The best order of 7 unequal screened charges in a linear harmonic trap

7 classical particles move on the x axis: 6 of kind A (charge q = 4, trap energy 2x²) and 1 of kind B (charge q = 9, trap energy 4.5x²). A pair at distance r adds qq′ exp(−r)/r. Find the order in the ground state, and enclose its energy E₀.

Bounds, including the cost of other orders, are rounded outwards (lower ones down, upper ones up), and the closest rival's energy down and its slack up. Percentages come from the printed bounds.

Clusters first. Write each trap energy as kx²/2. The k total 33, so Lagrange's identity bounds the trap energy below by Σ_pairs kk′r²/66, and each pair can be minimized alone.
pair | number | energy | best r | minimum
AA | 15 | (8/33)r² + 16 exp(−r)/r | 2.246 | 1.9768
AB | 6 | (6/11)r² + 36 exp(−r)/r | 2.246 | 4.4477
So E₀ ≥ 56.33. The sum of a triple's three such pair energies has the minimum (certified as below) AAA 7.768 (×20), ABA 13.171 (×15). Each pair lies in 5 triples, and dividing the total by 5 gives E₀ ≥ 70.58. The 35 clusters of 4, divided by 10, give 84.55. The 21 clusters of 5, divided by 10, give 95.60.

In a fixed order each pair energy is convex in x′ − x, so it lies above its tangent at trial positions, a constant force qq′ e⁻ʳ(1 + r)/r². The particles then decouple. With G the net force on one from the others, minimizing kx²/2 − Gx gives E ≥ E_trial − Σ (kx − G)²/(2k) for that whole order. Take AAABAAA at −3.12, −2.05, −1.13, 0, 1.13, 2.05, 3.12. For each later particle, a row gives the distance, the pair energy and the force on that particle.
A₁ | 1.07, 5.1291, 9.923 | 1.99, 1.0991, 1.651 | 3.12, 0.5095, 0.673 | 4.25, 0.0537, 0.066 | 5.17, 0.0176, 0.021 | 6.24, 0.005, 0.006
A₂ | 0.92, 6.9308, 14.464 | 2.05, 2.2607, 3.363 | 3.18, 0.2092, 0.275 | 4.1, 0.0647, 0.08 | 5.17, 0.0176, 0.021
A₃ | 1.13, 10.2913, 19.399 | 2.26, 0.7388, 1.066 | 3.18, 0.2092, 0.275 | 4.25, 0.0537, 0.066
B₄ | 1.13, 10.2913, 19.399 | 2.05, 2.2607, 3.363 | 3.12, 0.5095, 0.673
A₅ | 0.92, 6.9308, 14.464 | 1.99, 1.0991, 1.651
A₆ | 1.07, 5.1291, 9.923
particle | G | kx | slack
A₁ | −12.34 | −12.48 | 0.0025
A₂ | −8.28 | −8.2 | 0.00080
A₃ | −4.691 | −4.52 | 0.0037
B₄ | 0 | 0 | 0
A₅ | 4.691 | 4.52 | 0.0037
A₆ | 8.28 | 8.2 | 0.00080
A₇ | 12.34 | 12.48 | 0.0025
The rows' pair energies sum to 6.814 + 9.483 + 11.293 + 13.0615 + 8.0299 + 5.1291, and the trap adds 60.8552. The minimum for AAABAAA is therefore in [114.651, 114.666].

trial for AAABAAA | lower | upper | gap/E₀
equal spacing 1 from −3, matched to the equilibrium | 79 | 117 | 33%
equilibrium rounded to 0.1 | 103 | 116 | 11%
equilibrium rounded to 0.01 | 114.651 | 114.666 | 0.013%
equilibrium rounded to 0.001 | 114.66454 | 114.66470 | 0.00014%
Measured from the final upper bound, the cluster bounds leave 51%, 38%, 26% and 17%.

The closest rival, AAAABAA, taken at −3.16, −2.1, −1.19, −0.34, 0.77, 1.98, 3.06, has the unbalanced forces 0.058, 0.193, −0.441, 0.291, −0.012, −0.052, 0.033, so it can't go below its energy less its slack, 115.347 − 0.041 = 115.306. Certifying all 4 orders (up to reflection) at their equilibria, in interval arithmetic, took 0.01 s.
rank | order | spacings | E, at least
1 | AAABAAA | 1.07, 0.92, 1.13, 1.13, 0.92, 1.07 | 114.66468
2 | AAAABAA | 1.06, 0.91, 0.85, 1.11, 1.21, 1.08 | 115.346
3 | AAAAABA | 1.06, 0.90, 0.84, 0.83, 1.13, 1.40 | 117.52
4 | AAAAAAB | 1.05, 0.90, 0.84, 0.82, 0.84, 1.19 | 121.76
The first equilibrium's energy is at most 114.66469. So 114.66468 ≤ E₀ ≤ 114.66469, and the ground state is AAABAAA. Any inequivalent order costs at least 0.68 more, about 0.59% of E₀.